Quantum Max Cut on a graph with 7 vertices and 13 edges

On 7 qubits, hᵢⱼ = (1 − SWAPᵢⱼ)/2 projects on a singlet. Bound the top eigenvalue λ of Σ hᵢⱼ over the 13 edges 1–2, 1–3, 1–7, 2–3, 2–5, 3–4, 3–6, 4–5, 4–6, 4–7, 5–6, 5–7, 6–7.

Bounds are rounded outwards (lower ones down, upper ones up). Percentages come from the printed bounds, and the share of λ that the matching achieves is rounded down.

Any state's score bounds λ from below. A maximum cut, {1,2,4,6} | {3,5,7}, misses 1–2, 4–6, 5–7, and scores 10/2 as a product state. Singlets on the matching 1–7, 3–6, 4–5 leave 1/4 on the other edges, and score 3 + 10/4 = 5.5.

From above, a star of d edges has Σh ≤ (d+1)/2, so the positive parts of 2⟨h⟩ − 1 form a fractional matching. Its dual, yᵢ + yⱼ ≥ 1 with y = 1/2 on every vertex, gives λ ≤ (13 + 3.5)/2 = 8.25.

Squares of Hermitian operators are nonnegative, and expand by h² = h and {hᵢⱼ, hᵢₖ} = (hᵢⱼ + hᵢₖ − hⱼₖ)/2. Images are under the 4 symmetries generated by (1 2)(5 7) and (4 6).
  (4 − 2(h₁₇ + h₄₇ + h₆₇) − h₅₇)² = 16 − 7(h₁₇ + h₄₇ + h₆₇) − 4h₅₇ − 2(h₁₄ + h₁₆ + h₄₆) − (h₁₅ + h₄₅ + h₅₆), weight 2, 2 images
  (9 − 5h₁₇ − 4(h₄₇ + h₆₇) − 2h₅₇)² = 81 − 40h₁₇ − 34(h₄₇ + h₆₇) − 19h₅₇ − 10(h₁₄ + h₁₆) − 5h₁₅ − 4(h₄₅ + h₅₆) − 8h₄₆, weight 1, 2 images
  (3 − 2(h₁₂ + h₁₃ + h₂₃))² = 9 − 6(h₁₂ + h₁₃ + h₂₃), weight 9
  (3 − 2(h₃₄ + h₃₆ + h₄₆))² = 9 − 6(h₃₄ + h₃₆ + h₄₆), weight 9
The weighted sum is ≥ 0, with constant 2×2×16 + 2×81 + 9×9 + 9×9 = 388. Dropping non-edges, each coefficient of −h should reach 54:
  1–2: 9×6 = 54
  1–3, 2–3: 9×6 = 54
  1–7, 2–5: 2×7 + 40 = 54
  3–4, 3–6: 9×6 = 54
  4–5, 4–7, 5–6, 6–7: 2×1 + 2×7 + 4 + 34 = 54
  4–6: 2×2×2 + 2×8 + 9×6 = 78
  5–7: 2×2×4 + 2×19 = 54
So λ ≤ 388/54 < 7.1852.

Diagonalization certifies 6.62752 ≤ λ ≤ 6.62753. Measured from the lower end, the stars are 24% off and these squares 8.4%. At level k of a hierarchy, a semidefinite program finds the best sum of squares of degree-k polynomials in Paulis or swaps:
  Pauli level 1 (10 moments): λ ≤ 8.7454, 32% off
  swap level 1 (47 moments): λ ≤ 6.7465, 1.8% off
  Pauli level 2 (47 moments): λ ≤ 6.6784, 0.77% off
  swap level 2 (81 moments, 0.3 s): λ ≤ 6.62753, <0.001% off

Uncertified ⟨h⟩ at swap level 1 (in brackets, the top eigenstate), for one edge of each symmetry class: 0.49 (0.25) on 1–2, 0.45 (0.54) on 1–3, 0.73 (0.80) on 1–7, 0.65 (0.65) on 3–4, 0.54 (0.54) on 4–5, 0.15 (0.00) on 4–6, 0.27 (0.25) on 5–7. The relaxation puts 7.748 on the 21 pairs within {1…7}, where a total spin ≥ 1/2 allows (7 − 1)(7 + 3)/8 = 7.5. That constraint alone gives 6.6429, closing 87% of the gap.

Total spin 7/2 scores 0. For each lower total spin S, the top eigenvalue, and its bound from swap level 1 with ⟨hS²⟩ = S(S+1)⟨h⟩ imposed:
  S = 5/2, irrep [6,1], dimension 7 − 1 = 6: x/2 ≈ 3.057, where x³ − 12x² + 44x − 49 = 0; bound 3.058
  S = 3/2, irrep [5,2], dimension 21 − 7 = 14: 5.225; bound 5.274
  S = 1/2, irrep [4,3], dimension 35 − 21 = 14: x/2 ≈ 6.628, where x⁴ − 35x³ + 435x² − 2254x + 4090 = 0; bound 6.643
Only S = 1/2 has a bound reaching λ.

By the printed squares alone, the matching achieves 5.5/7.1852 ≥ 76.5% of λ.